Freezing one spin at a time: a lower bound for a hexagonal antiprism in the Hubbard model

The 12 sites have one orbital each, and the 24 bonds are 1–2–…–12, 1–3, 1–11, 1–12, 2–4, 2–12, 3–5, 4–6, 5–7, 6–8, 7–9, 8–10, 9–11 and 10–12. The Hamiltonian is H = −t Σ hᵢⱼ + U Σ nᵢ↑nᵢ↓, where hᵢⱼ = Σσ (c†ᵢσ cⱼσ + h.c.) hops along a bond. Here t = 1 and U = 3, so energies are in units of t.

We bound E₀, the lowest energy of this finite lattice model with six electrons, from below using only 12×12 matrices.

Bounds are rounded outwards (lower ones down, upper ones up, after a tiny safety margin that can shift even round values), unless marked “about”. Gaps and percentages come from the printed numbers.

The one-electron levels are −4, −2.732 (twice), 0 (three times), 0.732 (twice) and 2 (four times), so six free electrons close a shell below a gap of 2.732. Minimizing the one-body part and the interaction separately gives about −18.93. From above, the best determinant found gives −16.6782 and a Lanczos vector of spin 0 over 48,400 determinants gives E₀ ≤ −17.1545, a correlation energy of 0.4763.

Every multiplet has a state with three electrons of each spin. Write H = H↑ + H↓, where H↑ has the up spins' one-body terms and half of the interaction. The down electrons don't move in H↑ (a Falicov–Kimball model), so its minimum is found by freezing them on three sites, raising those by 1.5, and filling the lowest three levels. H↓ has the same minimum. There are 220 patterns, in 12 symmetry classes, and all were bounded in interval arithmetic in <0.01 s. These are the lowest eight and the highest two. A bond is cut if just one of its ends holds a frozen electron.

frozen on | equivalent patterns | bonds cut | moving electrons there | energy ≥
{1, 5, 9} | 4 | 12 | 0.43 | −8.6064
{1, 3, 5} | 12 | 8 | 0.44 | −8.5895
{1, 4, 8} | 24 | 12 | 0.45 | −8.5892
{1, 3, 8} | 12 | 10 | 0.44 | −8.5875
{1, 3, 7} | 24 | 10 | 0.45 | −8.5845
{1, 3, 6} | 24 | 10 | 0.45 | −8.5828
{1, 2, 6} | 24 | 10 | 0.46 | −8.5734
{1, 4, 7} | 12 | 12 | 0.47 | −8.5717
{1, 2, 4} | 24 | 8 | 0.48 | −8.5515
{1, 2, 3} | 12 | 6 | 0.49 | −8.5371

With {1, 5, 9} frozen, the filled levels are −3.696 and −2.455 (twice), and the next is 0.209. No pattern cuts more than its 12 bonds. Before rounding, the filled levels add up to the table's first energy, so E₀ ≥ 2×(−8.6064) = −17.2128. That closes 97% of the distance from −18.93 to the upper bound and leaves 12% of the correlation energy. A term Σ wᵢ(nᵢ↑ − nᵢ↓) can be moved from one half to the other, but all sites are equivalent and the bound is concave in w, so that gains nothing. For other U and electron numbers N the same steps give:

U | N | a lowest pattern at w = 0 | bonds cut | E₀ ≥ | E₀ ≤ (determinant)
−4 | 6 | {1, 5, 9} | 12 | −23.359 | −21.928
0.5 | 6 | {1, 5, 9} | 12 | −18.571 | −18.553
2 | 6 | {1, 5, 9} | 12 | −17.682 | −17.428
4 | 6 | {1, 5, 9} | 12 | −16.820 | −15.928
8 | 6 | {1, 5, 9} | 12 | −15.747 | −12.980
16 | 6 | {1, 3, 5} | 8 | −14.802 | −10.497
3 | 2 | {1} | 4 | −7.828 | −7.749
3 | 4 | {1, 2} | 6 | −13.102 | −12.714
3 | 8 | {1, 4, 6, 9} | 14 | −16.565 | −15.378
3 | 10 | {1, 2, 4, 7, 10} | 16 | −15.320 | −13.214
3 | 12 | {1, 2, 5, 6, 9, 10} | 18 | −12.235 | −10.008